Three Coulomb attractions of strengths 6, 1 and 2 between masses 1, 3 and 4

In the 3D continuum (ħ = 1), three particles with masses 1, 3 and 4 have
H = p₁²/2 + p₂²/6 + p₃²/8 − 6/r₁₂ − 1/r₁₃ − 2/r₂₃.
E is the bottom of the spectrum at zero total momentum.

Final and intermediate bounds are rounded outwards (lower ones down, upper ones up), with their coefficients rounded in the safe direction and the minima after the result to the nearest. Gaps come from the printed bounds.

1. Pairs. If the momentum k is conjugate to a separation r, then ak² − g/r is a hydrogen atom, so at least −g²/(4a). A sum of such terms is at least the sum of their minima. If each particle splits its kinetic energy equally among its pairs, they get a = 1/3, 5/16, 7/48, and E ≥ −(36/(1/3) + 1/(5/16) + 4/(7/48))/4 = −1213/35 ≥ −34.66.

2. Pairs at zero total momentum. Each of these momenta is conjugate to its pair's separation, and is squared using p₁ + p₂ + p₃ = 0:
k₁₂ = 3p₁/4 − p₂/4, k₁₂² = 3p₁²/4 + p₂²/4 − 3p₃²/16
k₁₃ = p₁/2 − p₃/2, k₁₃² = p₁²/2 − p₂²/4 + p₃²/2
k₂₃ = p₂/5 − 0.8p₃, k₂₃² = −0.16p₁² + p₂²/5 + 0.8p₃²
The kinetic energy is at least 0.624k₁₂² + 0.133k₁₃² + 0.219k₂₃², term by term:
p₁²: (3/4)·0.624 + (1/2)·0.133 − 0.16·0.219 ≤ 1/2
p₂²: (1/4)·0.624 − (1/4)·0.133 + 0.2·0.219 ≤ 1/6
p₃²: −(3/16)·0.624 + (1/2)·0.133 + 0.8·0.219 ≤ 1/8
So E ≥ −(36/0.624 + 1/0.133 + 4/0.219)/4 ≥ −20.87.

3. Local energy. The positive ψ = exp(−9r₁₂/2 − 0.8r₁₃ − 24r₂₃/7) cancels every 1/r, and by Barta's inequality E is at least the least value of
Hψ/ψ = −27/2 − 0.4 − 24/7 − 3.6·cos θ₁ − (36/7)·cos θ₂ − (24/35)·cos θ₃,
where θᵢ is the triangle's angle at i. With unit vectors eᵢ along the opposite sides, taken round the triangle, Σ wᵢ cos θᵢ = w₁w₂w₃(Σ 1/wᵢ² − |Σ eᵢ/wᵢ|²)/2. Here that vector's length is at least 35/24 − 7/36 − 5/18 ≥ 0, so the cosine terms are largest on a line with particle 3 in the middle, where they give 36/7 + 3.6 − 24/35 = 282/35. So E ≥ −25.39.

4. A trial state. Any state's mean energy bounds E from above. Put r₁₂ = x + y, r₁₃ = x + z, r₂₃ = y + z, with volume r₁₂r₁₃r₂₃ dx dy dz. For the weight exp(−αx − βy − γz), let Π = αβγ. In units of 1/Π³, the overlap (the integral of 1) is 2(α + β + γ)(αβ + αγ + βγ) − 4Π, and the integral of 1/r₁₂ is 2α²β² + (α + β + γ)Π. By parts, ψ = e^(−F) has ⟨p²⟩ = ⟨∇²F⟩/2. Take ψ = exp(−7r₁₂/2 − r₁₃ − 3r₂₃).
ψ² has (α, β, γ) = (9, 13, 8), Π = 936 and overlap 2·30·293 − 4·936 = 13836. 1/r₁₂ gives 2·117² + 28080 = 55458, 1/r₁₃ gives 2·72² + 28080 = 38448 and 1/r₂₃ gives 2·104² + 28080 = 49712.
Then p₁² gives (7/2)·55458 + 38448 = 232551, p₂² gives (7/2)·55458 + 3·49712 = 343239 and p₃² gives 38448 + 3·49712 = 187584. The kinetic energy is (1/2)·232551 + (1/6)·343239 + (1/8)·187584 = 196930 and the net attraction is 6·55458 + 38448 + 2·49712 = 470620.
Multiplying the exponents by λ gives ⟨H⟩ ≤ 14.234λ² − 34.014λ. At λ ≈ 1.195, E ≤ −34.014²/(4·14.234) ≤ −20.32.

Result: −20.87 ≤ E ≤ −20.32. Relative to the trial state's total binding, 20.32, the gaps are 70.6% (equal shares), 2.7% (tuned shares) and 25.0% (local energy). A large basis gives −20.38 (uncertified), 0.49 above the lower bound and 0.06 below the upper.

In the trial state at λ = 1.195, ⟨p₁²⟩ ≈ 24.002, ⟨p₂²⟩ ≈ 35.426 and ⟨p₃²⟩ ≈ 19.361. The pair terms of step 2 then average:
12: 0.624·23.228 − 6·4.7898 ≈ −14.24, against the minimum −14.42
13: 0.133·12.825 − 3.3207 ≈ −1.61, against the minimum −1.88
23: 0.219·18.734 − 2·4.2936 ≈ −4.48, against the minimum −4.57

Second case. Three particles with masses 1, 3 and 4 have
H = p₁²/2 + p₂²/6 + p₃²/8 − 6/r₁₂ − 4/r₁₃ − 3/r₂₃.

1. Pairs. If each particle splits its kinetic energy equally among its pairs, they get a = 1/3, 5/16, 7/48, and E ≥ −(36/(1/3) + 16/(5/16) + 9/(7/48))/4 = −1933/35 ≥ −55.23.

2. Pairs at zero total momentum.
k₁₂ = 0.7p₁ − 0.3p₂, k₁₂² = 0.7p₁² + 0.3p₂² − 0.21p₃²
k₁₃ = 5p₁/8 − 3p₃/8, k₁₃² = 5p₁²/8 − 15p₂²/64 + 3p₃²/8
k₂₃ = p₂/2 − p₃/2, k₂₃² = −p₁²/4 + p₂²/2 + p₃²/2
The kinetic energy is at least 0.484k₁₂² + 0.337k₁₃² + 0.2k₂₃², term by term:
p₁²: 0.7·0.484 + (5/8)·0.337 − (1/4)·0.2 ≤ 1/2
p₂²: 0.3·0.484 − (15/64)·0.337 + (1/2)·0.2 ≤ 1/6
p₃²: −0.21·0.484 + (3/8)·0.337 + (1/2)·0.2 ≤ 1/8
So E ≥ −(36/0.484 + 16/0.337 + 9/0.2)/4 ≥ −41.72.

3. Local energy. The positive ψ = exp(−9r₁₂/2 − 3.2r₁₃ − 36r₂₃/7) cancels every 1/r, and by Barta's inequality E is at least the least value of
Hψ/ψ = −27/2 − 6.4 − 54/7 − 14.4·cos θ₁ − (54/7)·cos θ₂ − (144/35)·cos θ₃,
where θᵢ is the triangle's angle at i. With unit vectors eᵢ along the opposite sides, taken round the triangle, Σ wᵢ cos θᵢ = w₁w₂w₃(Σ 1/wᵢ² − |Σ eᵢ/wᵢ|²)/2. Here that vector's length is at least 35/144 − 5/72 − 7/54 ≥ 0, so the cosine terms are largest on a line with particle 3 in the middle, where they give 14.4 + 54/7 − 144/35 = 18. So E ≥ −45.62.

4. A trial state. Take ψ = exp(−2r₁₂ − 3r₁₃/2 − 3r₂₃).
ψ² has (α, β, γ) = (7, 10, 9), Π = 630 and overlap 2·26·223 − 4·630 = 9076. 1/r₁₂ gives 2·70² + 16380 = 26180, 1/r₁₃ gives 2·63² + 16380 = 24318 and 1/r₂₃ gives 2·90² + 16380 = 32580.
Then p₁² gives 2·26180 + (3/2)·24318 = 88837, p₂² gives 2·26180 + 3·32580 = 150100 and p₃² gives (3/2)·24318 + 3·32580 = 134217. The kinetic energy is (1/2)·88837 + (1/6)·150100 + (1/8)·134217 = 2069095/24 and the net attraction is 6·26180 + 4·24318 + 3·32580 = 352092.
Multiplying the exponents by λ gives ⟨H⟩ ≤ 9.4990λ² − 38.793λ. At λ ≈ 2.042, E ≤ −38.793²/(4·9.4990) ≤ −39.60.

Result: −41.72 ≤ E ≤ −39.60. Relative to the trial state's total binding, 39.60, the gaps are 39.5% (equal shares), 5.4% (tuned shares) and 15.2% (local energy). A large basis gives −39.72 (uncertified).

Since ⟨k²⟩ ≥ ⟨1/r⟩², step 2 also shows that the true ground state has Σ a(⟨1/r⟩ − g/(2a))² ≤ 41.72 − 39.60 = 2.12. Hence
⟨1/r₁₂⟩ lies within √(2.12/0.484) of 6/(2·0.484), so between 4.10 and 8.30; the trial state has 5.89.
⟨1/r₁₃⟩ lies within √(2.12/0.337) of 4/(2·0.337), so between 3.42 and 8.45; the trial state has 5.47.
⟨1/r₂₃⟩ lies within √(2.12/0.2) of 3/(2·0.2), so between 4.24 and 10.76; the trial state has 7.33.

Third case. Three particles with masses 1, 3 and 4 have
H = p₁²/2 + p₂²/6 + p₃²/8 − 6/r₁₂ − 6/r₁₃ − 1/r₂₃.

1. Pairs. If each particle splits its kinetic energy equally among its pairs, they get a = 1/3, 5/16, 7/48, and E ≥ −(36/(1/3) + 36/(5/16) + 1/(7/48))/4 = −2013/35 ≥ −57.52.

2. Pairs at zero total momentum.
k₁₂ = p₁/2 − p₂/2, k₁₂² = p₁²/2 + p₂²/2 − p₃²/4
k₁₃ = 0.56p₁ − 0.44p₃, k₁₃² = 0.56p₁² − 0.2464p₂² + 0.44p₃²
k₂₃ = p₂/2 − p₃/2, k₂₃² = −p₁²/4 + p₂²/2 + p₃²/2
The kinetic energy is at least 0.497k₁₂² + 0.482k₁₃² + 0.0738k₂₃², term by term:
p₁²: (1/2)·0.497 + 0.56·0.482 − (1/4)·0.0738 ≤ 1/2
p₂²: (1/2)·0.497 − 0.2464·0.482 + (1/2)·0.0738 ≤ 1/6
p₃²: −(1/4)·0.497 + 0.44·0.482 + (1/2)·0.0738 ≤ 1/8
So E ≥ −(36/0.497 + 36/0.482 + 1/0.0738)/4 ≥ −40.17.

3. Local energy. The positive ψ = exp(−9r₁₂/2 − 4.8r₁₃ − 12r₂₃/7) cancels every 1/r, and by Barta's inequality E is at least the least value of
Hψ/ψ = −27/2 − 14.4 − 6/7 − 21.6·cos θ₁ − (18/7)·cos θ₂ − (72/35)·cos θ₃,
where θᵢ is the triangle's angle at i. With unit vectors eᵢ along the opposite sides, taken round the triangle, Σ wᵢ cos θᵢ = w₁w₂w₃(Σ 1/wᵢ² − |Σ eᵢ/wᵢ|²)/2. Here that vector's length is at least 35/72 − 5/108 − 7/18 ≥ 0, so the cosine terms are largest on a line with particle 3 in the middle, where they give 21.6 + 18/7 − 72/35 = 774/35. So E ≥ −50.88.

4. A trial state. Take ψ = exp(−3r₁₂ − 7r₁₃/2 − 7r₂₃/2).
ψ² has (α, β, γ) = (13, 13, 14), Π = 2366 and overlap 2·40·533 − 4·2366 = 33176. 1/r₁₂ gives 2·169² + 94640 = 151762, 1/r₁₃ gives 2·182² + 94640 = 160888 and 1/r₂₃ gives 2·182² + 94640 = 160888.
Then p₁² gives 3·151762 + (7/2)·160888 = 1018394, p₂² gives 3·151762 + (7/2)·160888 = 1018394 and p₃² gives (7/2)·160888 + (7/2)·160888 = 1126216. The kinetic energy is (1/2)·1018394 + (1/6)·1018394 + (1/8)·1126216 = 2459119/3 and the net attraction is 6·151762 + 6·160888 + 160888 = 2036788.
Multiplying the exponents by λ gives ⟨H⟩ ≤ 24.708λ² − 61.393λ. At λ ≈ 1.242, E ≤ −61.393²/(4·24.708) ≤ −38.13.

Result: −40.17 ≤ E ≤ −38.13. Relative to the trial state's total binding, 38.13, the gaps are 50.9% (equal shares), 5.4% (tuned shares) and 33.4% (local energy). A large basis gives −38.49 (uncertified).

Since ⟨k²⟩ ≥ ⟨1/r⟩², step 2 also shows that the true ground state has Σ a(⟨1/r⟩ − g/(2a))² ≤ 40.17 − 38.13 = 2.04. Hence
⟨1/r₁₂⟩ lies within √(2.04/0.497) of 6/(2·0.497), so between 4.01 and 8.07; the trial state has 5.68.
⟨1/r₁₃⟩ lies within √(2.04/0.482) of 6/(2·0.482), so between 4.16 and 8.29; the trial state has 6.02.
⟨1/r₂₃⟩ lies within √(2.04/0.0738) of 1/(2·0.0738), so between 1.51 and 12.04; the trial state has 6.02.